An electron in a hexagonal nanocrystal with 13 facets

In nm, the crystal is cut out by z ≤ 4, x − z ≤ 6 and 2x + z ≤ 12, with their images under rotations by 60° about z. Bound the lowest eigenvalue λ of the continuum −∇² with hard walls, and the confinement energy 38.1λ/m meV for an effective mass of m = 0.2 electron masses.

Bounds are rounded outwards (lower ones down, upper ones up). Gaps, percentages and energies in meV come from the printed bounds.

facet | copies | corners | area | distance from (0, 0, 0) | copies×area/distance
z = 4 | 1 | (−4, −4√3/3, 4), (0, −8√3/3, 4), (4, −4√3/3, 4), (4, 4√3/3, 4), (0, 8√3/3, 4), (−4, 4√3/3, 4) | 32√3 | 4 | 8√3
x − z = 6 | 6 | (0, 0, −6), (6, 2√3, 0), (6, −2√3, 0) | 12√6 | 3√2 | 24√3
2x + z = 12 | 6 | (6, −2√3, 0), (6, 2√3, 0), (4, 4√3/3, 4), (4, −4√3/3, 4) | 20√15/3 | 12√5/5 | 50√3/3

The volume is 128√3/3 + 144√3 + 160√3 = 1040√3/3, and a ball of that volume has a lower level (Faber–Krahn), so λ ≥ 0.3603. A trial state that is constant on scaled copies of the surface gives λ ≤ π²Σ(area/distance)/(3×volume) ≈ π²×84.293/(3×600.44), at most 0.4619.

The section at height z has the area S = 72√3 + 24√3 z + 2√3 z² for −6 ≤ z ≤ 0 and 72√3 − 12√3 z + √3 z²/2 for 0 ≤ z ≤ 4. By Faber–Krahn in the plane it costs at least V = (2.4048255…)²π/S, so the lowest level of −f″ + Vf is a lower bound. With each slab's least V, integrate −f″ + Vf = 0.338f downwards from f(4) = 0:

down to z | largest S | V ≥ | −f′/f
3.5 | 62.57 | 0.290 | 1.99
3 | 70.148 | 0.259 | 0.975
2.5 | 78.16 | 0.232 | 0.618
2 | 86.60 | 0.209 | 0.421
1.5 | 95.48 | 0.190 | 0.285
1 | 104.8 | 0.173 | 0.176
0.5 | 114.5 | 0.158 | 0.078
0 | 124.7 | 0.145 | −0.019
−0.5 | 124.7 | 0.145 | −0.119
−1 | 104.8 | 0.173 | −0.215
−1.5 | 86.60 | 0.209 | −0.315
−2 | 70.148 | 0.259 | −0.421
−2.5 | 55.43 | 0.327 | −0.541
−3 | 42.44 | 0.428 | −0.679
−3.5 | 31.18 | 0.582 | −0.837
−4 | 21.65 | 0.839 | −0.998
−4.5 | 13.86 | 1.31 | −1.02
−5 | 7.794 | 2.33 | −0.287
−5.5 | 3.464 | 5.24 | 1.66
−6 | 0.8660 | 20.9 | 4.49

With no node, λ ≥ 0.338. Among states even under x → −x and y → −y, Liu's Crouzeix–Raviart bound (9380 faces) puts the first two levels above 0.366 and 0.768. Given the second, Lehmann–Goerisch turns each Ritz upper bound into a lower one, here with polynomials on 43 tetrahedra:

degree | functions | lower | upper | gap/upper | time
2 | 51 | 0.384 | 0.409 | 6.1% | 20 ms
3 | 178 | 0.3959 | 0.3973 | 0.35% | 30 ms
4 | 430 | 0.39650 | 0.39671 | 0.053% | 60 ms
6 | 1481 | 0.396609 | 0.396636 | 0.0068% | 0.3 s

With 0.396609 ≤ λ ≤ 0.396636, the energy is 75.5540 to 75.5592 meV, of which Faber–Krahn proves 91% and the slices 85%. The lowest level that is odd under x → −x lies in [0.73533, 0.73609], by the same method, so it is 64.52 to 64.68 meV higher.